A Delsarte–Yudin test of 3 mutually unbiased real bases in dimension 4 as a ground state of 1/r on ℝP³

N = 12 undirected axes in ℝ⁴ act as classical particles. Two at an angle θ have the distance r = sin θ. (As unit quaternions they are orientations of a rigid body, and θ is half the rotation angle.) The energy E sums 1/r over all 66 pairs, and E₀ is its minimum. The candidate is all 3 mutually unbiased bases that are known to exist here.

Bounds are rounded outwards (lower ones down, upper ones up).

A vector is orthogonal to the 3 others of its basis, and has squared overlap 1/4 with the 8 in other bases.

With t = cos²θ, a pair has f(t) = 1/(1 − t)^(1/2). The zonal polynomials of ℝP³ are P₁ = (4t − 1)/3, P₂ = (16t² − 12t + 1)/5, P₃ = (64t³ − 80t² + 24t − 1)/7, … Decimals are calculated from unrounded values, and then rounded.
t | partners n | f | P₁ | P₂ | P₃
0 | 3 | 1 | −1/3 | 1/5 | −1/7
1/4 | 8 | 1.15470054 | 0 | −1/5 | 1/7
So E/N = ½ Σ n f = 6.1188022. The candidate's structure factors S_k = 1 + Σ n P_k are S₁ = 0, S₂ = 0, S₃ = 12/7, so it's a 2-design. Any configuration's S_k are sums of squares, and for h = Σ c_k P_k,
2E/N = 12c₀ − h(1) + Σ n (f − h) + Σ_(k≥1) c_k S_k.
A bound needs h ≤ f and c₁, c₂, … ≥ 0.

Equality needs h to touch f at each of the candidate's values of t, tangentially except at 0. That takes degree 2, which the design's strength covers. The divided differences of f at 0, 1/4, 1/4 are
order 0: 1, 1.15470054, 1.15470054
order 1: 0.618802154, 0.769800359
order 2: 0.603992822
Newton's products expand as
t = 1/4 + (3/4) P₁
t(t − 1/4) = 1/16 + (3/8) P₁ + (5/16) P₂
So h = 1.19245009 + 0.690598923 P₁ + 0.188747757 P₂. The slack f − h = t(t − 1/4)² f⁽³⁾(ξ)/6 is nonnegative, like every derivative of f.

Hence E₀/N ≥ (12c₀ − h(1))/2 ≈ (12 × 1.19245009 − 2.07179677)/2. Both slack sums vanish exactly on the candidate, so it is a ground state, and 6.118802 ≤ E₀/N ≤ 6.118803. Newton's products have no negative coefficient on P₁, P₂, …, so the proof works for every f with nonnegative derivatives: the candidate is universally optimal in Cohn and Kumar's sense.

Lower degrees give 6.080 (degree 1, contacts at 0.182).